Handy–Bessis bounds for the potential 2/r + 2r² − 4r³ + r⁴ (three dimensions, ℓ = 1)

A particle in three dimensions has H = ½p² + V(r), with V = 2/r + 2r² − 4r³ + r⁴ and ħ = m = 1. Its angular momentum is ℓ = 1. Bound the lowest level of this sector, E₀.

Bounds, including derived ones, are rounded outwards (lower ones down, upper ones up). Widths and widening factors come from the printed numbers.

The reduced radial function u obeys −0.5u″ + Uu = Eu, with U = r⁻² + 2r⁻¹ + 2r² − 4r³ + r⁴, and vanishes at the origin like r². The lowest state has no node, so μₜ = ∫rᵗ Gu dr, with G = r², are the moments of a positive measure. For a test function Gh, (H − E)Gh = GR with
  R = −0.5h″ − 2r⁻¹h′ + (r⁴ − 4r³ + 2r² + 2r⁻¹ − E)h.
At E = E₀, ∫GRu dr = 0. Taking h = rᵗ gives
  μₜ₊₄ − 4μₜ₊₃ + 2μₜ₊₂ − Eμₜ + 2μₜ₋₁ − 0.5t(t + 3)μₜ₋₂ = 0
With μ₀ = 1, in terms of E, μ₁, μ₋₁, μ₂ and μ₃,
  μ₄ = E − 2μ₋₁ − 2μ₂ + 4μ₃
  μ₅ = −2 + 4E + Eμ₁ − 6μ₋₁ − 8μ₂ + 14μ₃
  μ₆ = −3 + 14E − 2μ₁ + 4Eμ₁ − 20μ₋₁ − 28μ₂ + Eμ₂ + 48μ₃
  μ₇ = −8 + 48E + μ₁ + 14Eμ₁ − 68μ₋₁ − 98μ₂ + 4Eμ₂ + 164μ₃ + Eμ₃

Their Hankel matrix must be positive, also when weighted by r⁻¹. For instance,
  μ₂μ₄ − μ₃² = Eμ₂ − 2μ₂² + 4μ₂μ₃ − 2μ₂μ₋₁ − μ₃² ≥ 0
  μ₃μ₅ − μ₄² = −E² + 4Eμ₂ − 2μ₃ − 4Eμ₃ + 4Eμ₋₁ + Eμ₁μ₃ − 4μ₂² + 8μ₂μ₃ − 8μ₂μ₋₁ − 2μ₃² + 10μ₃μ₋₁ − 4μ₋₁² ≥ 0
Where that fails, some h has R > 0, which the integral above forbids at E₀. At E = −9,
  h = r⁴ − 10r³ + 36r² − 56r + 34.1
  h′ = 4r³ − 30r² + 72r − 56
  h″ = 12r² − 60r + 72
  R = r⁸ − 14r⁷ + 78r⁶ − 220r⁵ + 339.1r⁴ − 336.4r³ + 358.2r² − 342r + 14.9 + 180.2r⁻¹
R is positive for r > 0, with minimum 0.052 at r ≈ 2.57. As h > 0 too, the local energy E + R/h exceeds E, and E₀ > −9 (Barta).
At E = −7,
  h = r⁶ − 14r⁵ + 77.5r⁴ − 215r³ + 313.6r² − 230.5r + 68.56
  h′ = 6r⁵ − 70r⁴ + 310r³ − 645r² + 627.2r − 230.5
  h″ = 30r⁴ − 280r³ + 930r² − 1290r + 627.2
  R = r¹⁰ − 18r⁹ + 135.5r⁸ − 553r⁷ + 1335.6r⁶ − 2010.9r⁵ + 2105.26r⁴ − 1805.24r³ + 817.32r² + 948.7r − 1549.08 + 598.12r⁻¹
R is positive for r > 0, with minimum 0.053 at r ≈ 3.00. Here h changes sign at r ≈ 1.56 and 3.32. Kept only where h < 0, so that hR < 0, the test function is a trial state of energy below E, so E₀ < −7.
The table has the best bounds found as more moments are used, each with an exactly checked h. Diagonalization guides the search for E. The interval's width is relative to the first excitation energy in this sector, E₁ − E₀ ≈ 4.50.

moments up to | matrix size | E₀ | width | seconds
r⁴ | 3 | ≥ −10.4 | — | 0.02
r⁶ | 4 | ≥ −9.8 | — | 0.03
r⁸ | 5 | [−8.7, −3.0] | 1.3 | 0.03
r¹⁰ | 6 | [−8.5, −7.1] | 0.31 | 0.03
r¹² | 7 | [−7.94, −7.32] | 0.14 | 0.04
r¹⁴ | 8 | [−7.93, −7.71] | 0.049 | 0.05
r¹⁶ | 9 | [−7.802, −7.71] | 0.020 | 0.06
r²⁰ | 11 | [−7.7837, −7.774] | 0.0022 | 0.09
r²⁴ | 13 | [−7.7808, −7.7796] | 2.7×10⁻⁴ | 0.1
r²⁸ | 15 | [−7.78030, −7.780183] | 2.6×10⁻⁵ | 0.2
r³² | 17 | [−7.780232, −7.7802221] | 2.2×10⁻⁶ | 0.3
r⁴⁰ | 21 | [−7.78022487, −7.78022480] | 1.6×10⁻⁸ | 0.6

With moments up to r¹⁴: leaving out the matrix weighted by r⁻¹ widens the interval to [−8.01, −6.8], by a factor of 5.5. Any positive factor may multiply both the measure and the test function, which changes the recursion. With moments up to r¹⁴, and factors scaled to the diagonalized state's size:

factor | E₀ | width
exp(−0.4r) | [−7.91, −7.69] | 0.049
exp(−r) | [−7.87, −7.58] | 0.064
exp(−3r) | [−8.05, −7.57] | 0.11
exp(−0.08r²) | [−7.89, −7.70] | 0.042
exp(−0.2r²) | [−7.828, −7.66] | 0.037
exp(−0.5r²) | [−7.88, −7.749] | 0.029

With the factor exp(−0.5r²),
  R = −0.5h″ + (r − 2r⁻¹)h′ + (r⁴ − 4r³ + 1.5r² + 2.5 + 2r⁻¹ − E)h
  μₜ₊₄ − 4μₜ₊₃ + 1.5μₜ₊₂ + [0.5(2t + 5) − E]μₜ + 2μₜ₋₁ − 0.5t(t + 3)μₜ₋₂ = 0
At E = −8.4,
  h = r⁶ − 14r⁵ + 78r⁴ − 222r³ + 344r² − 277.7r + 92.4
  h′ = 6r⁵ − 70r⁴ + 312r³ − 666r² + 688r − 277.7
  h″ = 30r⁴ − 280r³ + 936r² − 1332r + 688
  R = r¹⁰ − 18r⁹ + 135.5r⁸ − 555r⁷ + 1365.9r⁶ − 2207.3r⁵ + 2826.4r⁴ − 3435.95r³ + 3040.2r² − 618.63r − 1268.24 + 740.2r⁻¹
R is positive for r > 0, with minimum 0.19 at r ≈ 2.02. Also h > 0, so E₀ > −8.4.
At E = −6.7,
  h = r⁶ + 30r⁵ − 250r⁴ + 620r³ − 540r² − 20r + 183
  h′ = 6r⁵ + 150r⁴ − 1000r³ + 1860r² − 1080r − 20
  h″ = 30r⁴ + 600r³ − 3000r² + 3720r − 1080
  R = r¹⁰ + 26r⁹ − 368.5r⁸ + 1665r⁷ − 3379.8r⁶ + 3498r⁵ − 3814r⁴ + 5702r³ − 1033.5r² − 6864r + 4343.6 + 406r⁻¹
R is positive for r > 0, with minimum 4.6 at r ≈ 2.17. Here h changes sign at r ≈ 1.63 and 3.39, so E₀ < −6.7.

moments up to | E₀ with this factor | width | seconds
r⁴ | ≥ −11.5 | — | 0.01
r⁶ | [−9.0, 1.3] | 2.3 | 0.02
r⁸ | [−8.9, −6.4] | 0.56 | 0.03
r¹⁰ | [−8.22, −7.0] | 0.27 | 0.03
r¹² | [−7.90, −7.48] | 0.093 | 0.04
r¹⁴ | [−7.88, −7.749] | 0.029 | 0.04
r¹⁶ | [−7.794, −7.751] | 0.0096 | 0.05
r²⁰ | [−7.7829, −7.7789] | 8.9×10⁻⁴ | 0.09
r²⁴ | [−7.78047, −7.78015] | 7.1×10⁻⁵ | 0.2
r²⁸ | [−7.780236, −7.780213] | 5.1×10⁻⁶ | 0.2
r³² | [−7.78022519, −7.7802236] | 3.5×10⁻⁷ | 0.3
r⁴⁰ | [−7.78022483, −7.78022481] | 4.4×10⁻⁹ | 0.6

Perturbation theory about the Coulomb potential −6/r, whose lowest state is r² exp(−3r), multiplies that state by 1 + h₁ + h₂ + …, with
  h₁ = (1620r + 75r² + 50r³ + 90r⁴ − 27r⁵)/405
  h₂ = (745402350r² + 103663700r³ + 60363450r⁴ + 70982730r⁵ − 17587710r⁶ + 980100r⁷ + 722925r⁸ − 1054620r⁹ + 183708r¹⁰)/82668600
Its partial sums, of the terms as rounded, compare with the best bounds on E₀ as follows.

order | energy term | sum | (sum − nearer bound)/(E₁ − E₀)
0 and 1 | 355/54 ≈ 6.57 | 6.57 | 3.2
2 | ≈ −13.08 | −6.51 | 0.28
3 | ≈ −18.44 | −24.95 | −3.8
4 | ≈ −67.18 | −92.13 | −19

Let E* be the lowest level for ℓ = 2. With test functions r³ exp(−0.5r²) h,
  R = −0.5h″ + (r − 3r⁻¹)h′ + (r⁴ − 4r³ + 1.5r² + 3.5 + 2r⁻¹ − E)h
  μₜ₊₄ − 4μₜ₊₃ + 1.5μₜ₊₂ + [0.5(2t + 7) − E]μₜ + 2μₜ₋₁ − 0.5t(t + 5)μₜ₋₂ = 0
  μ₄ = −3.5 + E − 2μ₋₁ − 1.5μ₂ + 4μ₃
  μ₅ = −16 + 4E − 4.5μ₁ + Eμ₁ − 5μ₋₁ − 6μ₂ + 14.5μ₃
  μ₆ = −51.75 + 14.5E − 20μ₁ + 4Eμ₁ − 17μ₋₁ − 27.25μ₂ + Eμ₂ + 52μ₃
At E = −9,
  h = r² − 3r + 2.6
  h′ = 2r − 3
  h″ = 2
  R = r⁶ − 7r⁵ + 16.1r⁴ − 14.9r³ + 18.4r² − 38.5r + 19.5 + 14.2r⁻¹
R is positive for r > 0, with minimum 0.26 at r ≈ 2.66. Also h > 0, so E* > −9.
At E = −6.4,
  h = r⁴ − 8r³ + 23r² − 29r + 13.8
  h′ = 4r³ − 24r² + 46r − 29
  h″ = 12r² − 48r + 46
  R = r⁸ − 12r⁷ + 56.5r⁶ − 133r⁵ + 178.2r⁴ − 199.9r³ + 260.4r² − 174.1r − 82.38 + 114.6r⁻¹
R is positive for r > 0, with minimum 0.093 at r ≈ 2.23. Here h changes sign at r ≈ 1.73 and 3.36, so E* < −6.4.
Moments up to r⁴⁰ put E* in [−7.45661784, −7.45661783], and E* − E₀ in [0.32360697, 0.32360700].